Blume–Capel model on the square-octagon lattice, with J₁, J₂, h and D

The infinite square-octagon lattice consists of the integer points (x, y) with exactly one coordinate divisible by 3, with metric R² = x² + y². Each site has a spin S = 0 or ±1, and H = Σ J SᵢSⱼ + Σ D Sᵢ² − Σ h Sᵢ, counting each pair once, with couplings labelled by symmetry class.

class | R² | example | pairs per site
1 | 1 | (1,0) to (2,0) | 1/2
2 | 2 | (1,0) to (0,1) | 1

Bound the ground-state energy per site, E₀, for (J₁, J₂, h, D) = (20, −2, 18, 5), (5, 4, 12, 2), (3, 1, 2, 1) and (5, −1, 2, 1).

With spatial averages M = ⟨S⟩, Q = ⟨S²⟩ and C = ⟨SᵢSⱼ⟩, the energy per site is E = (1/2)J₁C₁ + J₂C₂ − hM + DQ. An inequality that holds in every state of a small cluster can be averaged over all the cluster's symmetry images. That makes it a linear constraint on these moments in any configuration, periodic or not. Below, a, b, c, … are the values on a cluster's sites, in order, and brackets give the classes of their pairs. Each step adds a constraint that the last optimum violates, and minimizes E again. The steps were picked from a wider search, with the final certificate known.

For (20, −2, 18, 5), E = −18M + 5Q + 10C₁ − 2C₂. Term by term, E ≥ −30 at the moments (M, Q, C₁, C₂) = (1, 0, −1, 1).
On the site a (1,0), the integer N = a has ⟨N⟩ = M and ⟨N²⟩ = Q, so N(N−1) ≥ 0 gives L₁ = −M + Q ≥ 0. It was −1 at the last optimum; now linear programming gives E ≥ −25 at (1, 1, −1, 1).
On (1,0), (2,0) [in class 1], (a+b−1)(a+b−2) ≥ 0 gives L₂ = 1 − 3M + Q + C₁ ≥ 0. It was −2; now E ≥ −13 at (1/3, 1, −1, 1).
On the sites of L₂, (a+b)(a+b−1) ≥ 0 gives L₃ = −M + Q + C₁ ≥ 0. It was −1/3; now E ≥ −11 at (1/2, 1, −1/2, 1).
On the sites of L₂, −a − b + ab ≥ −1 in all 3² states, so L₄ = 1 − 2M + C₁ ≥ 0. It was −1/2; now E ≥ −17/2 at (1/2, 1/2, 0, 1).
On (1,0), (0,1) [in class 2], (a−b)(a−b−1) ≥ 0 gives L₅ = Q − C₂ ≥ 0. It was −1/2; now E ≥ −15/2 at (1/2, 1/2, 0, 1/2).
The certificate is E + 15/2 = (1/2)L₁ + (5/2)L₃ + (15/2)L₄ + 2L₅, in which no term is negative. From above, a search of periodic cells suggests S = +1 where x + y ≡ 0 mod 2; otherwise S = 0 (8-site cell). Per cell SᵢSⱼ sums to 0 over 4 and 4 over 8 pairs, which matches the optimum, so E₀ = −15/2.
Relative to the ordering energy (a uniformly random configuration’s energy minus this one’s), 10/3 + 15/2 = 65/6, the gap went 208%, 162%, 51%, 32%, 9.2%, 0, and dropping one constraint reopens it to 23% (L₃), 32% (L₄) or 9.2% (L₅). Dropping just L₁ costs nothing. For general couplings the multipliers are (J₂ + h + D − J₁)/2 on L₁, (J₁ + J₂ − h + D)/2 on L₃, (h − J₂ − D)/2 on L₄ and −J₂ on L₅. Varying h alone, the proof holds for 17 ≤ h ≤ 23. Below 17 the structure is beaten by S = −1 where x + y ≡ 0 mod 2; otherwise S = +1 (8-site cell), with moments (0, 1, −1, 1). Above 23 it is beaten by S = +1 everywhere, with moments (1, 1, 1, 1).

For (5, 4, 12, 2), E = −12M + 2Q + (5/2)C₁ + 4C₂. With L₁ to L₅, E ≥ −23/2 at (1, 1, 1, −1).
On the sites of L₅, (a+b−1)(a+b−2) ≥ 0 gives L₆ = 1 − 3M + Q + C₂ ≥ 0. It was −2; now E ≥ −41/6 at (1/3, 1, −1/3, −1).
On the sites of L₅, (a+b)(a+b−1) ≥ 0 gives L₇ = −M + Q + C₂ ≥ 0. It was −1/3; now E ≥ −6 at (1/2, 1, 0, −1/2).
On the sites of L₅, −a − b + ab ≥ −1 in all 3² states, so L₈ = 1 − 2M + C₂ ≥ 0. It was −1/2; now E ≥ −5 at (1/2, 1/2, 0, 0).
The certificate is E + 5 = (1/2)L₁ + (3/2)L₃ + L₄ + 4L₈. Take S = +1 where 3x + y ≡ 0, 1, 5 mod 6; otherwise S = 0 (8-site cell). Per cell SᵢSⱼ sums to 0 over 4 and 0 over 8 pairs, which matches the optimum, so E₀ = −5.
Relative to the ordering energy, 4/3 + 5 = 19/3, the gap went 103%, 29%, 16%, 0, and dropping one constraint reopens it to 3.9% (L₄) or 16% (L₈). Dropping just L₁ or L₃ costs nothing. The simpler choice of S = +1 everywhere has moments (1, 1, 1, 1), so the certificate's nonzero term is L₃ = 1, and it lies (3/2)·1 = 3/2 above the lower bound.

For (3, 1, 2, 1), E = −2M + Q + (3/2)C₁ + C₂. With L₁ to L₈, E ≥ −3/2 at (0, 1, −1, −1).
The certificate is E + 3/2 = (3/2)L₃ + (1/4)L₈ + (1/2)(1 − Q) + (3/4)(1 + C₂). Take S = −1 where 3x + y ≡ 0, 1, 5 mod 6; otherwise S = +1 (8-site cell). Per cell SᵢSⱼ sums to −4 over 4 and −8 over 8 pairs, which matches the optimum, so E₀ = −3/2.
As M = −(1/2)L₈ + (1/2)(1 + C₂), any configuration within ε of E₀ has −2ε ≤ M ≤ (2/3)ε.

For (5, −1, 2, 1), E = −2M + Q + (5/2)C₁ − C₂. With L₁ to L₈, E ≥ −5/2 at (0, 1, −1, 1).
The certificate is E + 5/2 = 2L₃ + (1 − Q) + (1/2)(1 + C₁) + (1 − C₂). Take S = −1 where x + y ≡ 0 mod 2; otherwise S = +1 (8-site cell). Per cell SᵢSⱼ sums to −4 over 4 and 8 over 8 pairs, which matches the optimum, so E₀ = −5/2.
For general couplings the multipliers are h on L₃, h − D on (1 − Q), (J₁ − 2h)/2 on (1 + C₁) and −J₂ on (1 − C₂). Varying h alone, the proof holds for 1 ≤ h ≤ 5/2.

The searches whose results were kept took 0.1 s.